Order of two Bloch levels at Γ in an orthorhombic lattice with space group Pbca

A particle in the infinite continuum has H = −∇² + V, with

V = 1.5 C₁ + C₂ − 0.8 C₃
C₁ = cos x cos y cos z
C₂ = sin x sin 2z
C₃ = cos x sin y sin 2z

The coordinates are the phases bᵢ·r of the cell's reciprocal basis, so ∇² = ∂x² + 1.5∂y² + 0.5∂z², with energies in units of ħ²b₁²/2m. Reciprocal vectors G = (h, j, l) have integer entries, and |G|² = h² + 1.5j² + 0.5l².

At Bloch vector k = (0, 0, 0), sector A is even under (x, y, z) → (−x + π, y + π, z) and (x + π, y, −z + π), and odd under (x, −y + π, z + π). Sector B is even under (−x, −y, −z) and (−x + π, y + π, z), and odd under (x, −y + π, z + π). Bound their lowest levels, E_A and E_B, and Δ = E_B − E_A.

Bounds are rounded outwards (lower ones down, upper ones up). Percentages, and bounds on Δ for this V, come from the printed numbers.

Term by term V ≥ −(1.5×1 + 1×1 + 0.8×1) = −3.3, and subdividing the cell proves V ≥ v = −1.72.

Sector A has symmetrized waves of kinetic energy 0.5, 1.5, 3, …, of which 13 are needed.

function | kinetic energy t | mean square
f₁ = sin z | 0.5 | 1/2
f₂ = sin x cos z | 1.5 | 1/4
f₃ = cos x sin y cos z | 3 | 1/8
f₄ = cos 2x sin z | 4.5 | 1/4
f₅ = cos x cos y sin 2z | 4.5 | 1/8
f₆ = sin 3z | 4.5 | 1/2
f₇ = sin 2x cos y | 5.5 | 1/4
f₈ = sin x cos 3z | 5.5 | 1/4
f₉ = sin 2x sin y sin z | 6 | 1/8
f₁₀ = cos x sin y cos 3z | 7 | 1/8
f₁₁ = sin 2x cos y cos 2z | 7.5 | 1/8
f₁₂ = cos 2x sin 3z | 8.5 | 1/4
f₁₃ = sin 2x sin y sin 3z | 10 | 1/8

C₁f₁ = (1/2) f₅
C₂f₁ = (1/2) f₂ − (1/2) f₈
C₃f₁ = (1/2) f₃ − (1/2) f₁₀
Vf₁ = 0.5 f₂ − 0.4 f₃ + 0.75 f₅ − 0.5 f₈ + 0.4 f₁₀
C₁f₂ = (1/4) f₇ + (1/4) f₁₁
C₂f₂ = (1/4) f₁ − (1/4) f₄ + (1/4) f₆ − (1/4) f₁₂
C₃f₂ = (1/4) f₉ + (1/4) f₁₃
Vf₂ = 0.25 f₁ − 0.25 f₄ + 0.25 f₆ + 0.375 f₇ − 0.2 f₉ + 0.375 f₁₁ − 0.25 f₁₂ − 0.2 f₁₃

So f₁ has energy θ = 0.5, and squared couplings (after normalization) w₂ = 0.5²/2 = 0.125, w₃ = 0.4²/4 = 0.04, w₅ = 0.75²/4 = 0.140625, w₈ = 0.5²/2 = 0.125 and w₁₀ = 0.4²/4 = 0.04. Orthogonal to f₁ and f₂, H ≥ t + v ≥ 3 − 1.72 = 1.28. So E = 0.249 is a lower bound if the Schur complement of H − E on f₁ and f₂ is nonnegative. Each other function lowers that by at most the product of its couplings over t + v − E, which leaves 1/2 × [[a, b], [b, c]], with
a = 0.251 − 0.04/1.031 − 0.140625/2.531 − 0.125/3.531 − 0.04/5.031 ≥ 0.1132
c = 0.6255 − 0.09375/2.531 − 0.0703125/3.531 − 0.01/4.031 − (9/256)/5.531 − 0.03125/6.531 − 0.01/8.031 ≥ 0.5536
b = 0.25
As a > 0 and ac ≥ b², E_A ≥ 0.249. From above, f₁ + u f₂ has energy (0.5 + 0.5 u + 0.75 u²)/(1 + 0.5 u²), and u = −0.45 gives E_A ≤ 0.388.

Sector B starts at t = 0.5, 1.5, 2.5, …, of which 13 are needed.

function | t | mean square
g₁ = cos z | 0.5 | 1/2
g₂ = sin x sin z | 1.5 | 1/4
g₃ = cos x cos y | 2.5 | 1/4
g₄ = cos x sin y sin z | 3 | 1/8
g₅ = cos 2x cos z | 4.5 | 1/4
g₆ = cos x cos y cos 2z | 4.5 | 1/8
g₇ = sin x sin 3z | 5.5 | 1/4
g₈ = cos 2y cos z | 6.5 | 1/4
g₉ = cos x sin y sin 3z | 7 | 1/8
g₁₀ = sin 2x cos y sin 2z | 7.5 | 1/8
g₁₁ = sin 2y sin 2z | 8 | 1/4
g₁₂ = cos 2x cos 2y cos z | 10.5 | 1/8
g₁₃ = cos 2x sin 2y sin 2z | 12 | 1/8

C₁g₁ = (1/2) g₃ + (1/2) g₆
C₂g₁ = (1/2) g₂ + (1/2) g₇
C₃g₁ = (1/2) g₄ + (1/2) g₉
Vg₁ = 0.5 g₂ + 0.75 g₃ − 0.4 g₄ + 0.75 g₆ + 0.5 g₇ − 0.4 g₉
C₁g₃ = (1/4) g₁ + (1/4) g₅ + (1/4) g₈ + (1/4) g₁₂
C₂g₃ = (1/2) g₁₀
C₃g₃ = (1/4) g₁₁ + (1/4) g₁₃
Vg₃ = 0.375 g₁ + 0.375 g₅ + 0.375 g₈ + 0.5 g₁₀ − 0.2 g₁₁ + 0.375 g₁₂ − 0.2 g₁₃

Here θ = 0.5, and w₂ = 0.5²/2 = 0.125, w₃ = 0.75²/2 = 0.28125, w₄ = 0.4²/4 = 0.04, w₆ = 0.75²/4 = 0.140625, w₇ = 0.5²/2 = 0.125 and w₉ = 0.4²/4 = 0.04. Keeping g₁ and g₃, with E = −0.401 below 1.5 − 1.72:
a = 0.901 − 0.125/0.181 − 0.04/1.681 − 0.140625/3.181 − 0.125/4.181 − 0.04/5.681 ≥ 0.1054
c = 1.4505 − 0.0703125/3.181 − 0.0703125/5.181 − 0.0625/6.181 − 0.02/6.681 − (9/256)/9.181 − 0.01/10.681 ≥ 1.3969
b = 0.375
As a > 0 and ac ≥ b², E_B ≥ −0.401. From above, g₁ + u g₃ has energy (0.5 + 0.75 u + 1.25 u²)/(1 + 0.5 u²), and u = −0.35 gives E_B ≤ 0.369.

So far −0.789 ≤ Δ ≤ 0.12, which leaves the order open. Now let P project on a sector's n functions of least kinetic energy, listed above or not. Ritz's upper bound ignores the rest. Schur's lower bound keeps the couplings to them, but lowers V to −1.72 among them. Aronszajn's lowers W = V + 1.72 ≥ 0 to WP(PWP)⁻¹PW, and also bounds the second level, which Temple's inequality needs.

sector | n | Ritz (upper) | Schur | Aronszajn | Temple | (upper − best lower)/splitting | time
A | 1 | 0.50 | −0.39 | −0.31 | −43.96 | 747% | 5 ms
A | 3 | 0.374 | 0.268 | 0.276 | 0.057 | 90% | 5 ms
A | 8 | 0.312 | 0.300 | 0.300 | 0.262 | 11% | 5 ms
A | 18 | 0.3038 | 0.3027 | 0.3027 | 0.2956 | 1.0% | 7 ms
A | 41 | 0.302898 | 0.302858 | 0.302859 | 0.302382 | 0.036% | 11 ms
A | 96 | 0.30286240 | 0.30286235 | 0.30286235 | 0.30286136 | 4.6×10⁻⁵% | 26 ms
B | 1 | 0.50 | −0.44 | −0.33 | no bound | 765% | 5 ms
B | 3 | 0.28 | 0.14 | 0.15 | −0.08 | 120% | 4 ms
B | 7 | 0.229 | 0.182 | 0.184 | 0.070 | 41% | 4 ms
B | 16 | 0.1958 | 0.1941 | 0.1942 | 0.1843 | 1.5% | 5 ms
B | 39 | 0.194474 | 0.194422 | 0.194422 | 0.193832 | 0.048% | 9 ms
B | 88 | 0.19442702 | 0.19442683 | 0.19442683 | 0.19442333 | 0.00018% | 20 ms

Hence −0.10843557 ≤ Δ ≤ −0.10843533, and B is lower. Among all the levels at this k (uncertified), E_A is band 3 and E_B is band 2.

First-order perturbation theory gives Δ = 0, missing the splitting. Second order gives 0.5 − 0.125/1 − 0.04/2.5 − 0.140625/4 − 0.125/5 − 0.04/6.5 ≈ 0.2927 for A, which is provably too low, by about 9.4% of |Δ|. For B it gives 0.5 − 0.125/1 − 0.28125/2 − 0.04/2.5 − 0.140625/4 − 0.125/5 − 0.04/6.5 ≈ 0.1521, which is provably too low, by about 39% of |Δ|.

By Hellmann–Feynman, ⟨C⟩ is a level's slope in that term's amplitude. Every term has mean 0 in f₁ and g₁. The means in the converged states are uncertified, and the last column is proved.

term | mean in state A | in state B | Δ without the term
C₁ | −0.05 | −0.19 | [−0.000001, 0.000001]
C₂ | −0.26 | −0.22 | [−0.133, −0.132]
C₃ | 0.05 | 0.05 | [−0.110, −0.109]